³⁷Ar in the d5/2–s1/2–d3/2 shell model with a surface delta force, spin 7/2

³⁷Ar is modelled as ten protons and eleven neutrons outside an inert ¹⁶O core, in the finite basis of the orbits 0d5/2, 1s1/2 and 0d3/2 at ε = 0, 0.9 and 5.1 MeV. They interact only through the surface delta force −4πA δ(Ω₁₂), with all radial integrals set to 1 and A = 0.7 MeV. Bound E, the lowest of the 24 levels with spin I = 7/2.

Bounds are rounded outwards (lower ones down, upper ones up). Gaps come from the printed numbers.

Diagonal elements of the interaction V, in MeV:
d5/2–d5/2, J = 0…5: −2.10, −1.14, −0.48, −0.64, −0.20, −1.00
d5/2–s1/2, J = 2, 3: −0.56, −1.40 (T = 0) and −0.84, 0 (T = 1)
d5/2–d3/2, J = 1…4: −2.52, −1.00, −0.52, −1.00 (T = 0) and 0, −0.24, 0, −0.80 (T = 1)
s1/2–s1/2, J = 0, 1: −0.70, −0.70
s1/2–d3/2, J = 1, 2: −1.40, −0.84 (T = 0) and 0, −0.56 (T = 1)
d3/2–d3/2, J = 0…3: −1.40, −0.84, −0.28, −0.84
Between J = 0 pairs in d5/2, s1/2, d3/2, V ≈ [−2.10, −1.21, −1.71; −1.21, −0.70, −0.99; −1.71, −0.99, −1.40].

Average over all determinants of protons (d5/2)⁶ (s1/2)² (d3/2)², neutrons (d5/2)⁶ (s1/2)² (d3/2)³. Pair counts times means of the unrounded V, isospin 0 then 1, are 21·(−0.900) + 45·(−0.420) for d5/2–d5/2, 12·(−1.050) + 36·(−0.350) for d5/2–s1/2, 15·(−1.050) + 45·(−0.350) for d5/2–d3/2, 3·(−0.700) + 3·(−0.700) for s1/2–s1/2, 5·(−1.050) + 15·(−0.350) for s1/2–d3/2 and 3.75·(−0.840) + 6.25·(−0.467) for d3/2–d3/2. With Σε = 29.1, this centroid, taken without regard to spin, is −86.17.

H is the sum over 210 pairs of V + (ε₁ + ε₂)/20, whose lowest eigenvalues, with their (J, T), are at least −4.028 (0, 1), −4.020 (1, 0), −2.335 (3, 0) and −2.241 (2, 1). So E ≥ 210·(−4.028) ≥ −845.88. By Sasaki's bound one pair state holds at most (21 − 1)/2 = 10 pairs, so filling the multiplets gives E ≥ 30·(−4.028) + 30·(−4.020) + 70·(−2.335) + 80·(−2.241) ≥ −584.17.

Minimizing ⟨H⟩ over two-body density matrices that obey necessary conditions gives a lower bound. Coupled to good angular momentum, the matrix has 63 entries, with ⟨I²⟩ = 63/4 (which fixes the spin only on average) and ⟨T²⟩ ≥ 3/4. D, Q and G require ⟨O†O⟩ ≥ 0 for O = aa, a†a† and a†a, and T1 and T2 require ⟨O†O + OO†⟩ ≥ 0 for a†a†a† and a†a†a, in blocks labelled by the rank and isospin of O. Where a row's optimum clearly violates a block not yet imposed, one is named.
conditions | blocks, largest size | E ≥ | gap | violated eigenvalue | time
D | 10, 5 | −544.39 | 10908% | G(1, 0): −25 | 30 ms
DQ | 20, 5 | −86.93 | 16% | G(1, 0): −0.024 | 50 ms
DG | 22, 8 | −91.15 | 117% | Q(1, 0): −0.14 | 80 ms
DQG | 32, 8 | −86.61 | 8.6% | T2(1/2, 3/2): −0.072 | 80 ms
+T1 | 45, 22 | −86.61 | 8.6% | T2(1/2, 3/2): −0.072 | 0.1 s
+T2 | 60, 66 | −86.42 | 4.0% | – | 0.8 s
From above, diagonalization (47 states, 40 ms) gives −86.25. So −86.42 ≤ E ≤ −86.25 MeV, with the lower bound from the +T2 row, whose own certificate isn't printed. Gaps to that upper bound are shares of 4.20 MeV, the depth of V's lowest eigenvalue.

In the trial state, the DQG certificate's squares make up its gap of 0.36 MeV (Q 50%, G 50%). Of its 12 G blocks, this matters most. Listed, from unrounded values, are the lowest eigenvalue at the DQ optimum, the MeV lost if the block is dropped, its squares' value in the trial state, and the main transitions in its leading square.
block | eigenvalue | loss | value | transitions
(1, 0) | −0.02 | 0.27 | 0.17 | 46% d3/2→d5/2, 44% s1/2→s1/2, 5% d3/2→s1/2

The orbits' occupations (uncertified), and the number of pairs in the fullest J = 0 isotriplet:
optimum | d5/2 | s1/2 | d3/2 | pairs
DQ | 11.64 | 3.94 | 5.42 | 3.11
DQG | 11.64 | 3.94 | 5.42 | 3.02
+T1 | 11.64 | 3.94 | 5.42 | 3.02
+T2 | 11.83 | 3.94 | 5.23 | 2.94
diagonalization | 11.96 | 3.95 | 5.10 | 2.98

The lowest level of each of these spins, with the same H, has these two lower bounds and upper bound:
I | DQG | +T2 | E ≤
1/2 | −89.03 | −88.92 | −87.09
3/2 | −88.85 | −88.69 | −88.31
5/2 | −88.20 | −87.87 | −86.33
7/2 | −86.61 | −86.42 | −86.25
9/2 | −84.48 | −84.37 | −81.61
11/2 | −81.83 | −81.83 | −81.82
13/2 | −76.87 | −76.86 | −76.85
These figures can't order I = 1/2 against I = 3/2. Above the I = 3/2 level, I = 5/2 lies at 0.44 to 2.36, I = 7/2 lies at 1.89 to 2.44 and I = 11/2 lies at 6.48 to 6.87 MeV, and I = 9/2 and 13/2 lie above it too.